Choosing N-representability conditions beyond P, Q and G: 7 electrons in 7 orbitals of the radical cation of benzvalene with its C3–C6 bond stretched to 2.10 Å

C₆H₆⁺, the radical cation of benzvalene (SMILES C1=CC2C3C1C23, with its heavy atoms numbered from the left), with its C3–C6 bond stretched from 1.55 to 2.10 Å. Bond lengths in Å: C1–C2 1.38; C2–C3 1.40; C4–C5 1.53; C5–C6 1.50. We keep 7 electrons in 7 localized ROHF/6-31G orbitals of the doublet, and freeze the other 34. Filled in the mean field: 1 = π(C1–C2–C3), 2 = σ(C4–C5), 3 = σ(C5–C6). Half filled: 4 = p(C6). Empty: 5 = σ*(C4–C5), 6 = σ*(C5–C6), 7 = π*(C2–C3).

H = Σ h_pq E_pq + ½ Σ (pq|rs)(E_pq E_rs − δ_qr E_ps), where E_pq = a_p†a_q + b_p†b_q, and a and b annihilate up and down electrons. Our bounds are for this finite model, defined by these rounded integrals, with h_pq = h_qp, (pq|rs) = (qp|rs) = (rs|pq) and all others zero. Repulsion integrals under 12 were replaced by their mean field. All energies are in millihartree.
h11 = −2247, h22 = −3124, h33 = −3210, h44 = −2428, h55 = −2326, h66 = −2399, h77 = −1987, h12 = 30, h13 = −46, h14 = −100, h16 = −21, h17 = −15, h23 = −277, h25 = 126, h26 = −51, h34 = −50, h35 = 50, h36 = −35, h37 = 21, h45 = 1, h46 = −5, h47 = −95, h56 = 11, h57 = 8, h67 = −18
(11|11) = 402, (11|22) = 248, (11|33) = 241, (11|44) = 246, (11|55) = 243, (11|66) = 233, (11|77) = 354, (22|22) = 632, (22|33) = 411, (22|44) = 301, (22|55) = 594, (22|66) = 424, (22|77) = 274, (33|33) = 617, (33|44) = 415, (33|55) = 424, (33|66) = 589, (33|77) = 267, (44|44) = 474, (44|55) = 303, (44|66) = 432, (44|77) = 296, (55|55) = 605, (55|66) = 440, (55|77) = 276, (66|66) = 609, (66|77) = 267, (77|77) = 498
(14|14) = 28, (17|17) = 71, (23|23) = 21, (25|25) = 150, (26|26) = 17, (34|34) = 26, (35|35) = 17, (36|36) = 145, (37|37) = 13, (46|46) = 23, (47|47) = 39, (56|56) = 19
(11|14) = −35, (11|16) = −13, (11|17) = 24, (11|37) = 17, (11|47) = −39, (22|14) = 13, (22|23) = 28, (22|26) = 39, (22|36) = 64, (22|47) = 13, (22|56) = −17, (33|14) = 31, (33|16) = 17, (33|23) = 33, (33|25) = −70, (33|34) = 31, (33|35) = −34, (33|37) = −39, (33|47) = 59, (33|56) = −21, (44|14) = 47, (44|23) = 26, (44|34) = 19, (44|35) = −16, (44|36) = −90, (44|37) = −16, (44|47) = 73, (44|67) = 15, (55|14) = 15, (55|23) = 26, (55|26) = 33, (55|36) = 74, (55|37) = −12, (55|47) = 14, (55|56) = −18, (66|14) = 36, (66|16) = 18, (66|23) = 30, (66|25) = −78, (66|34) = 25, (66|35) = −30, (66|37) = −39, (66|47) = 68, (66|56) = −22, (77|13) = −17, (77|14) = 18, (77|17) = −79, (77|23) = 13, (77|25) = 26, (77|36) = −20, (77|37) = 32, (77|47) = −34
(14|17) = −27, (14|36) = −21, (14|47) = 19, (17|25) = −15, (17|37) = −15, (23|26) = 14, (23|35) = −15, (23|36) = −12, (23|56) = −14, (25|36) = −54, (25|56) = 16, (26|35) = −12, (26|56) = −14, (34|46) = −22, (35|56) = 15, (36|47) = −31, (36|56) = −12, (36|67) = −21, (37|47) = −14

How cheaply can we bound the energy E of the lowest doublet to within 0.7? The variational 2-RDM (two-electron reduced density matrix) lower bound, or bootstrap, is a semidefinite program. Its unknowns are the one- and two-body moments (expectation values), and it minimizes ⟨H⟩ under conditions that the true state meets. The moments that it finds, the minimizer, need not be those of any state. They can be taken real, and averaged over spin rotations. For an open shell, averaging over rotations makes the program smaller but the bound weaker. We start with the sum rules ⟨N⟩ = 7, ⟨E_pq N⟩ = 7⟨E_pq⟩ and ⟨S²⟩ = ¾, and with ⟨O†O⟩ ≥ 0 for every O that removes two electrons (the P condition), adds two (Q) or moves one (G). At each step we try further conditions, going on to larger ones, up to a limit, if none gains much. We shortlist them by their results, and from that list keep the cheapest that meets the target, or else the cheapest that gains at least nine tenths as much as the best.

For orbital 1, say, n1 = E11, m1 = 2 − n1, q1 = n1 − 1, S1 is its spin, and s1 and d1 project on single and double occupation. A configuration lists the number of electrons in each orbital. The upper bound comes from a truncated configuration-interaction (CI) trial state, here multireference CISD (up to two electrons moved from 2221000, 0221002 or 2021200), at −12556.30. Its main configurations, with their weights rounded down, are 2221000 95.7%, 0221002 0.85%, 2021200 0.81%, 2201020 0.68%, 1221001 0.67%, 2111110 0.22%. We build several such states with the help of full CI, which is affordable here, and pick one with a small error. Full CI also guides the search, by showing how much is left to gain. Numbers are computed in floating point unless they are called proved. Proved bounds are rounded outwards. Unproved energies and gains can be off by 1 in their last digit, as we round them so that they add up. Working uses the printed numbers, an expectation value given without working uses the unrounded moments, and a 0 may be a small number rounded.

Step 1. P, Q and G give −12564.10, which leaves a gap of 7.80. We show a few of the moments, rounded, in units of 10⁻⁴. We mostly pick ones that differ a lot from the trial state's, or that a test below depends on.
moment | meaning | trial state | minimizer
d7 | π*(C2–C3) doubly occupied | 99 | 165
q4 | excess electrons in p(C6) | 33 | 74
m3q4 | holes in σ(C5–C6) times excess electrons in p(C6) | −6 | −45
n6n7 | electrons in σ*(C5–C6) times electrons in π*(C2–C3) | 13 | 191
S2·S4 | spin correlation of σ(C4–C5) and p(C6) | −1 | 42
S4·S5 | spin correlation of p(C6) and σ*(C4–C5) | 0 | 47
E63² | a pair from σ(C5–C6) to σ*(C5–C6) | −1652 | −1850
Against the trial state, the minimizer changes the terms of H that move no electrons by +14.1. Among the others, it saves most on moving a pair from σ(C5–C6) to σ*(C5–C6) (−2.9), then an electron from σ(C5–C6) to σ*(C5–C6) (−2.6), then an electron from p(C6) to π*(C2–C3) (−1.8).

To find the numbered tests, we scan thousands of simple inequalities at the minimizer, and pick a few that it breaks, favouring short ones with a large estimated gain.

(1) An odd number of electrons in p(C6) leaves a net spin. With Y = q4 and T = 2 S2 − S4 + 2 S5, Y + 2Tz is odd, so its square is at least 1, and averaging over rotations gives 3Y² + 4T² ≥ 3.
⟨Y²⟩ = ⟨1 − s4⟩ = 10000 − 9908 = 92
⟨T²⟩ = ⟨3 s2 + ¾ s4 + 3 s5 − 4 S2·S4 + 8 S2·S5 − 4 S4·S5⟩ = 3(52) + ¾(9908) + 3(36) − 4(42) + 8(−21) − 4(47) = 7171
⟨3Y² + 4T² − 3⟩ = 3(92) + 4(7171) − 30000 = −1040, which is impossible. The trial state gives 283.

(2) An orbital that is empty or doubly occupied acts as a spin ½ (Anderson's pseudospin), which adding a pair flips. W = ¼[(n3 − 1)(n4 − 1) − (E34² + E43²)] is a product of the pseudospins of σ(C5–C6) and p(C6). It is ¼ or −¾ if neither is singly occupied, and otherwise 0. So W ≤ ¼(1 − s4).
⟨¼(1 − s4) − W⟩ = ⟨¼ − ¼ q4 − ¼ s4 + ¼ m3q4 + ½ E43²⟩ = 2500 − ¼(74) − ¼(9908) + ¼(−45) + ½(−6) = −9.75, which is impossible. The trial state gives 5.3. Mixing in 9.75/15.05 ≈ 65% of the trial state would repair it, so alone it can close at most that much of the gap.

(3) The spin of p(C6) can couple to π*(C2–C3) only while that holds one electron, and S4·S7 is −¾ in a singlet and ¼ in a triplet. So S4·S7 ≥ −¾ s7.
⟨¾ s7 + S4·S7⟩ = ¾(49) + (−98) ≈ −61, which is impossible. The trial state gives 24.5. So alone it can close at most 61/85.5 ≈ 71% of the gap.

Erdahl's T2 condition is ⟨O†O + OO†⟩ ≥ 0 for any sum O of products of a creator followed by two annihilators. The three-body terms cancel. T2′ extends T2 by letting each of its two squares add its own single annihilators, on any of the same orbitals, to O. Braces limit O to some orbitals. Three sets in braces give the orbitals for each of O's three factors. Doublet or quartet limits O to that spin. We can ask that a few orbitals have a positive reduced density matrix, with only the electron numbers and spins that the other orbitals can complete. Its higher moments are new unknowns, shared with any other condition on those orbitals.
A condition's cost is its number of Lagrange multipliers: one for an equation or inequality, and r(r + 1)/2 for each spin block with r rows, which makes 3724 for P, Q and G. Its least eigenvalue is that of its matrix at the current minimizer, in the moments' units, with a row for each distinct product of operators. Its gain is the rise in the bound when we add it and solve again. A density matrix has a row for each allowed state. Higher moments are chosen to make the least eigenvalue as large as possible, even where kept conditions share them.
To search for good orbitals for a type of condition, we estimate the gains of many choices, solve with up to three of the most promising, and list the best. Other candidates may just take the orbitals of a numbered test. In all we solve with 17 conditions, and list 10.
condition | cost | least eigenvalue | gain
(3) alone | 1 | – | 0.18
(2) alone | 1 | – | 0.03
density matrix of {4,7} | 15 | −11 | 0.32
density matrix of {2,4,5} | 105 | −5.3 | 0.20
(1) for every choice of orbitals | 105 | – | 0.12
density matrices of {1,4,7} and {3,4,6} | 210 | −5.4 | 2.87
quartet T2 on {3,4,6,7} | 300 | −53 | 1.05
T2 on {1,4,7} | 423 | −73 | 1.17
quartet T2 on {3,4,6,7}†{1,4,6,7}{3,4,6,7} | 820 | −62 | 1.52
T2′ on {1,3,4,7}†{4,7}{1,4,7} | 898 | −93 | 1.41
We keep the density matrices of {1,4,7} and {3,4,6}, and the gap falls to 4.93.

Step 2.
moment | meaning | trial state | minimizer
m3n7 | holes in σ(C5–C6) times electrons in π*(C2–C3) | 39 | 167
n6n7 | electrons in σ*(C5–C6) times electrons in π*(C2–C3) | 13 | 146
S2·S4 | spin correlation of σ(C4–C5) and p(C6) | −1 | 20
E63² | a pair from σ(C5–C6) to σ*(C5–C6) | −1652 | −1778
E42E64 | electrons from σ(C4–C5) to p(C6) and from p(C6) to σ*(C5–C6) | −134 | −580

(4) This tests the amplitude for moving an electron from σ(C4–C5) to σ*(C5–C6) with the T2 operators u = E42a5, v = E45a2 and w = E46a5, writing (u,v) for ⟨u†v + vu†⟩.
(u,u) = ⟨½ m2 + ½ n5 + ½ m2q4 − ½ m2n5 − ½ q4n5 − 2 S2·S4⟩ = ½(246) + ½(231) + ½(−3) − ½(418) − ½(−7) − 2(20) = −8.5, which is already impossible
(v,v) = ⟨½ m2 + ½ n5 + ½ m2q4 − ½ m2n5 − ½ q4n5 − 2 S4·S5⟩ = ½(246) + ½(231) + ½(−3) − ½(418) − ½(−7) − 2(18) = −4.5, which is already impossible
(w,w) = ⟨1 + q4 − ½ n5 − ½ n6 − ½ q4n5 − ½ q4n6 + ½ n5n6 − 2 S4·S6⟩ = 10000 + 53 − ½(231) − ½(253) − ½(−7) − ½(−19) + ½(100) − 2(−16) = 9906
(u,v) = ⟨−¼ m2 − ¼ n5 − ¼ m2q4 + ¼ m2n5 + ¼ q4n5 + S2·S4 − S2·S5 + S4·S5⟩ = −¼(246) − ¼(231) − ¼(−3) + ¼(418) + ¼(−7) + 20 − (−17) + 18 ≈ 39
(u,w) = ⟨½ E62n5 + E42E64⟩ = ½(−4) + (−580) = −582
(v,w) = ⟨−½ E42E64 + ½ E52E65⟩ = −½(−580) + ½(0) = 290
For O = 13u − 8v + w, (O,O) = 169(−8.5) + 64(−4.5) + 9906 − 208(39) + 26(−582) − 16(290) = −19702.5, which is impossible. The trial state gives 9398.

T1 is like T2, but for products of three annihilators.
We solve with 15 conditions, and list 7.
condition | cost | least eigenvalue | gain
(4) with any coefficients | 6 | −84 | 0.02
T2 on {4}†{5}{2,6} | 13 | −29 | 0.02
T2 on {2,3} | 39 | −3.9 | 0.01
quartet T2 on {2,3,5,6} | 300 | −17 | 0.65
density matrices of {1,2,3}, {2,3,4}, {2,3,5} and {2,3,6} | 420 | −1.9 | 0.86
T2′ on {2,3,5} | 606 | −10 | 0.20
T1 on {1,2,3,5,6} | 875 | −17 | 1.03
We keep T1 on {1,2,3,5,6}, and the gap falls to 3.90.

Step 3.
moment | meaning | trial state | minimizer
n6n7 | electrons in σ*(C5–C6) times electrons in π*(C2–C3) | 13 | 120
S2·S4 | spin correlation of σ(C4–C5) and p(C6) | −1 | 22
S4·S5 | spin correlation of p(C6) and σ*(C4–C5) | 0 | 28
E32 | an electron from σ(C4–C5) to σ(C5–C6) | 60 | 93
E63² | a pair from σ(C5–C6) to σ*(C5–C6) | −1652 | −1735

(5) This tests the amplitude for moving an electron from σ(C4–C5) to σ*(C5–C6) with the T2 operators u = E42a5, v = E45a2, w = E62a5 and x = E46a5.
(u,u) = ⟨½ m2 + ½ n5 + ½ m2q4 − ½ m2n5 − ½ q4n5 − 2 S2·S4⟩ = −8, which is already impossible
(v,v) = ⟨½ m2 + ½ n5 + ½ m2q4 − ½ m2n5 − ½ q4n5 − 2 S4·S5⟩ = −20, which is already impossible
(w,w) = ⟨n5 − ½ m2n5 + ½ m2n6 − ½ n5n6 − 2 S2·S6⟩ = 19
(x,x) = ⟨1 + q4 − ½ n5 − ½ n6 − ½ q4n5 − ½ q4n6 + ½ n5n6 − 2 S4·S6⟩ = 9899
(u,v) = ⟨−¼ m2 − ¼ n5 − ¼ m2q4 + ¼ m2n5 + ¼ q4n5 + S2·S4 − S2·S5 + S4·S5⟩ = 49
(u,w) = ⟨−½ E64n5 + E62E24⟩ = 14
(u,x) = ⟨½ E62n5 + E42E64⟩ = −470
(v,w) = ⟨−½ E62E24 − ½ E54E65⟩ = −9
(v,x) = ⟨−½ E42E64 + ½ E52E65⟩ = 234
(w,x) = ⟨E62E64⟩ = −10
For O = 15u − 13v − 4w + x, (O,O) = 225(−8) + 169(−20) + 16(19) + 9899 − 390(49) − 120(14) + 30(−470) + 104(−9) − 26(234) − 8(−10) = −36807, which is impossible. The trial state gives 10806. So alone it can close at most 36807/47613 ≈ 77% of the gap.

We solve with 33 conditions, and list 12. From a long list like this one we also drop some at random, but never the best of all.
condition | cost | least eigenvalue | gain
(5) alone | 1 | – | 0.05
T2 on {4,5} | 39 | −20 | 0.00
T2 on {4,6}†{5}{2,6} | 46 | −31 | 0.06
T2′ on {4,6}†{2}{4,5,6} | 231 | −24 | 0.04
quartet T2 on {2,3,5,6} | 300 | −4.0 | 0.13
density matrices of {1,2,3}, {2,3,4}, {2,3,5} and {2,3,6} | 420 | −1.6 | 0.29
density matrices of {1,2,3}, {1,6,7}, {2,3,5} and {2,4,5} | 420 | −2.7 | 0.25
T1 on {1,3,4,6,7} | 875 | −30 | 0.71
T1 on {1,2,3,4,6,7} | 2695 | −40 | 1.07
T2′ on {1,3,4,7} | 2928 | −33 | 0.37
T2′ on {1,3,4,6,7}†{1,3,4}{4,6,7} | 5380 | −50 | 0.65
quartet T2 on {1,2,3,4,5,6,7}†{1,3,4,6,7}{2,3,4,6,7} | 5565 | −32 | 0.71
We keep T1 on {1,2,3,4,6,7}, and the gap falls to 2.83.

Step 4.
moment | meaning | trial state | minimizer
d5 | σ*(C4–C5) doubly occupied | 87 | 94
m2m3 | holes in σ(C4–C5) times holes in σ(C5–C6) | 31 | 91
S4·S5 | spin correlation of p(C6) and σ*(C4–C5) | 0 | 31
S5·S6 | spin correlation of σ*(C4–C5) and σ*(C5–C6) | −11 | −21
E62E53 | electrons from σ(C4–C5) to σ*(C5–C6) and from σ(C5–C6) to σ*(C4–C5) | −56 | 143
Against the trial state, the minimizer changes the terms of H that move no electrons by +6.77. Among the others, it saves most on moving two electrons from σ(C4–C5) and σ(C5–C6) to σ*(C4–C5) and σ*(C5–C6) (−1.14), then an electron from σ(C4–C5) to σ(C5–C6) (−0.98), then a pair from σ(C5–C6) to σ*(C5–C6) (−0.97).

(6) The spin of σ*(C4–C5) can't pair fully with σ(C4–C5) and σ*(C5–C6) at once. They have spin j ≤ 1, and its product with a spin ½ is at least −(j + 1)/2. So S5·(S2 + S6) ≥ −s5.
⟨s5 + S2·S5 + S5·S6⟩ = 34 + (−16) + (−21) = −3, which is impossible. The trial state gives 1.9. So alone it can close at most 3/4.9 ≈ 61% of the gap.

(7) This tests the spins and occupations of σ(C4–C5), p(C6) and σ*(C4–C5) with the T2 operators u = E45a2 and v = E42a5.
(u,u) = ⟨½ m2 + ½ n5 + ½ m2q4 − ½ m2n5 − ½ q4n5 − 2 S4·S5⟩ = ½(231) + ½(222) + ½(10) − ½(396) − ½(3) − 2(31) = −30, which is already impossible
(v,v) = ⟨½ m2 + ½ n5 + ½ m2q4 − ½ m2n5 − ½ q4n5 − 2 S2·S4⟩ = ½(231) + ½(222) + ½(10) − ½(396) − ½(3) − 2(7) = 18
(u,v) = ⟨−¼ m2 − ¼ n5 − ¼ m2q4 + ¼ m2n5 + ¼ q4n5 + S2·S4 − S2·S5 + S4·S5⟩ = −¼(231) − ¼(222) − ¼(10) + ¼(396) + ¼(3) + 7 − (−16) + 31 = 38
For O = 2u − v, (O,O) = 4(−30) + 18 − 4(38) = −254, which is impossible. The trial state gives 86.

We solve with 14 conditions, and list 9.
condition | cost | least eigenvalue | gain
(6) alone | 1 | – | 0.02
T2 on {4}†{2}{5} | 4 | −18 | 0.04
density matrix of {2,5,6} | 105 | −0.24 | 0.07
T1 on {2,3,4,5,6} | 875 | −40 | 0.17
T2′ on {2,3,5,6} | 2928 | −8.9 | 0.20
T2′ on {3,4,5,6}†{4,5,6}{2,3,5,6} | 4761 | −51 | 0.33
quartet T2 on {2,3,4,5,6}†{1,3,4,5,6,7}{2,3,4,5,6,7} | 5565 | −11 | 0.45
all of T1 | 6958 | −47 | 0.78
T2′ on {1,2,3,5,6} | 10455 | −18 | 0.38
We keep all of T1, and the gap falls to 2.05.

Step 5.
moment | meaning | trial state | minimizer
m1 | holes in π(C1–C2–C3) | 319 | 357
m1m3 | holes in π(C1–C2–C3) times holes in σ(C5–C6) | 17 | 59
m1n6 | holes in π(C1–C2–C3) times electrons in σ*(C5–C6) | 8 | 47
E63² | a pair from σ(C5–C6) to σ*(C5–C6) | −1652 | −1708
E62E53 | electrons from σ(C4–C5) to σ*(C5–C6) and from σ(C5–C6) to σ*(C4–C5) | −56 | 62

We solve with 9 conditions, and list 6.
condition | cost | least eigenvalue | gain
T2′ on {2,3,5,6} | 2928 | −4.0 | 0.04
T2′ on {1,3,4,6,7}†{4,7}{1,3,4,6} | 4285 | −12 | 0.14
quartet T2 on {2,3,4,5,6}†{1,3,4,5,6,7}{2,3,4,5,6,7} | 5565 | −3.2 | 0.10
quartet T2 | 10878 | −4.1 | 0.17
T2′ on {1,2,3,4,5,6,7}†{3,4,6,7}{1,3,5,6,7} | 31647 | −27 | 0.87
T2 on {1,2,3,4,6,7}†{1,3,4,6}{1,2,3,4,5,6,7} | 34806 | −12 | 0.30
We keep T2′ on {1,2,3,4,5,6,7}†{3,4,6,7}{1,3,5,6,7}, and the gap falls to 1.18.

Step 6.
moment | meaning | trial state | minimizer
m1 | holes in π(C1–C2–C3) | 319 | 353
q4 | excess electrons in p(C6) | 33 | 54
S4·S7 | spin correlation of p(C6) and π*(C2–C3) | −52 | −68
E74 | an electron from p(C6) to π*(C2–C3) | −106 | −161
E52E63 | electrons from σ(C4–C5) to σ*(C4–C5) and from σ(C5–C6) to σ*(C5–C6) | 848 | 891

condition | cost | least eigenvalue | gain
density matrices of {1,2,3,5} and {2,3,5,6} | 1886 | −0.08 | 0.13
quartet T2 | 10878 | −2.1 | 0.05
T2 on {1,2,3,4,6,7}†{1,3,4,6}{1,2,3,4,5,6,7} | 34806 | −0.71 | 0.01
The last addition has cut the gain of T2 on {1,2,3,4,6,7}†{1,3,4,6}{1,2,3,4,5,6,7} from 0.30 to 0.01. We keep the density matrices of {1,2,3,5} and {2,3,5,6}, and the gap falls to 1.05.

In one more step we solve with 2 conditions, but the one that we would keep narrows the gap by only 7%. We stop without it.

These six additions cost 44271, and fall short of the target. Leaving out each addition in turn would lose 0.00, 0.00, 0.00, 0.10, 0.76 and 0.13. For comparison, P, Q and G would leave 2.09 with all of T1 at a cost of 6958, or 0.54 with all of T2′ at a cost of 74781.

For the member of the multiplet with Sz = S, which S₊ annihilates, instead of the average over rotations, P, Q and G alone would cost 10675 and leave an energy gap of 3.53.

For the conditions that we kept, the Lagrange multipliers write H as a constant plus terms with nonnegative expectation values (a sum-of-squares certificate, too long to print). Rounding them and the trial state, checking in exact arithmetic and rounding the result outwards proves −12557.35 ≤ E ≤ −12556.30.
Evaluating the certificate in the trial state shows where the remaining gap is, rounded so as to add up: 0.03 in P, 0.03 in Q, 0.33 in G, 0.01 in the density matrices of {1,4,7} and {3,4,6}, 0.16 in all of T1, 0.44 in T2′ on {1,2,3,4,5,6,7}†{3,4,6,7}{1,3,5,6,7} and 0.05 in the density matrices of {1,2,3,5} and {2,3,5,6}. The other conditions have under 0.01 each. Full CI gives −12556.59, so 0.29 of the gap is the trial state's own error.